Delsarte–Yudin bounds for 112 particles on the sphere S¹³ with the Riesz repulsion 1/r²

N = 112 classical particles lie on the unit sphere in ℝ¹⁴, and r is the chord between two. The energy E sums 1/r² over all 6216 pairs, and E₀ is its minimum.

Bounds are rounded outwards (lower ones down, upper ones up). Gaps come from the printed bounds, and shares of the gap are rounded so that they add up.

With t = x·y = 1 − r²/2, a pair has f(t) = 1/(2 − 2t). The zonal polynomials of S¹³ are P₁ = t, P₂ = (14t² − 1)/13, P₃ = (16t³ − 3t)/13, P₄ = (96t⁴ − 32t² + 1)/65, … By the addition theorem, each structure factor S_k = 1 + (1/56) Σ_pairs P_k(t) is a sum of squares. For h = Σ c_k P_k,
E = 6272 c₀ − 56 h(1) + Σ_pairs (f − h) + 56 Σ_(k≥1) c_k S_k,
so E₀ ≥ 6272 c₀ − 56 h(1) if h ≤ f and c₁, c₂, … ≥ 0.

Where should h touch f? The uniform moments are ⟨t^j⟩ = 0, 1/14, 0, 3/224, … If S₁ to S_m vanished, a particle's 111 partners would have Σ t^j = 112⟨t^j⟩ − 1 = −1, 7, −1, 1/2, … up to j = m. Rule m, the Gauss or Radau quadrature for these sums, puts w partners at each root t of a polynomial. As f's derivatives are nonnegative, its Hermite interpolant there is an h ≤ f. Each has c_k ≥ 0, and proves E₀ ≥ 56 Σ w f. The last column is the rule's own 1 + Σ w P_(m+1)(t), which no real configuration can make negative. All entries are calculated from the unrounded t and w.
m | polynomial | t (w) | f(t) | lower bound | S_(m+1)
1 | 111t + 1 | −0.009 (111) | 0.4955 | 3080 | −7.5
2 | (t + 1)(55t − 3) | −1 (6.69), 0.055 (104.31) | 0.2500, 0.5288 | 3182.8 | −7.0
3 | 97t² + 13t − 6 | −0.325 (43), 0.191 (68) | 0.3775, 0.6177 | 3261.19 | 0.099
At m = 4 the rule needs w = −0.11 at t = −1. Rule 3 has S₅ = 1.6, S₆ = 1.4, S₇ = 0.73, S₈ = 0.86, S₉ = 1.1, and nothing negative up to k = 16, so by duality those degrees add nothing.

For an explicit h of degree 3, round the nodes to −0.3, −0.3, 0.2, 0.2 (doubled where h is tangent). Calculated unrounded and shown to 6 decimals, f's divided differences are
order 0: 0.384615, 0.384615, 0.625, 0.625
order 1: 0.295858, 0.480769, 0.78125
order 2: 0.369822, 0.600962
order 3: 0.462278
h = 0.384615 + 0.295858(t + 0.3) + 0.369822(t + 0.3)² + 0.462278(t + 0.3)²(t − 0.2)
= 0.498336 + 0.503883t + 0.554734t² + 0.462278t³
= 0.53796 + 0.59056 P₁ + 0.51511 P₂ + 0.375601 P₃.
Here f − h = (t + 0.3)²(t − 0.2)² f⁽⁴⁾(ξ)/24 ≥ 0, h(1) = 2.019231 and E₀ ≥ 3261.0.

The best of 325 numerical descents has, numerically, 112 inequivalent sites, with t from −0.535 to 0.353. Its verified energy gives 3261.19 ≤ E₀ ≤ 3266.17. Random positions average 3390.5, so the correlation energy (the amount that the upper bound saves) is 124.3. Relative to the correlation energy, the gap is 150% at degree 1, 67% at 2 and 4.0% at 3.

Of the remaining gap of 4.98, Σ (f − h) supplies 95.3% (all shares are uncertified, and from unrounded values). Here the trial's pairs are assigned to the relaxed optimum's nearest shell in t:
r | partners, relaxed | partners, trial | share of gap
1.272 | 68.0 | 68.14 | 58.0%
1.628 | 43.0 | 42.86 | 37.3%
The S_k supply 4.7%. Forbidding P_k at degree 3 adds the last column to the relative gap. A 0 means zero within the solvers' tolerance.
k | c_k | relaxed S_k | trial S_k | share of gap | loss
1 | 0.587 | 0 | 8.1×10⁻⁸ | under 0.1% | 900%
2 | 0.512 | 0 | 0.00036 | 0.2% | 145%
3 | 0.353 | 0 | 0.011 | 4.5% | 63%

No slack term can exceed the gap, so a ground state has every r ≥ 0.38 (by interval bounds on the last f − h; the trial's least is 1.138) and S₁ ≤ 4.98/(56c₁) ≤ 0.16, or |Σx| ≤ 4.3.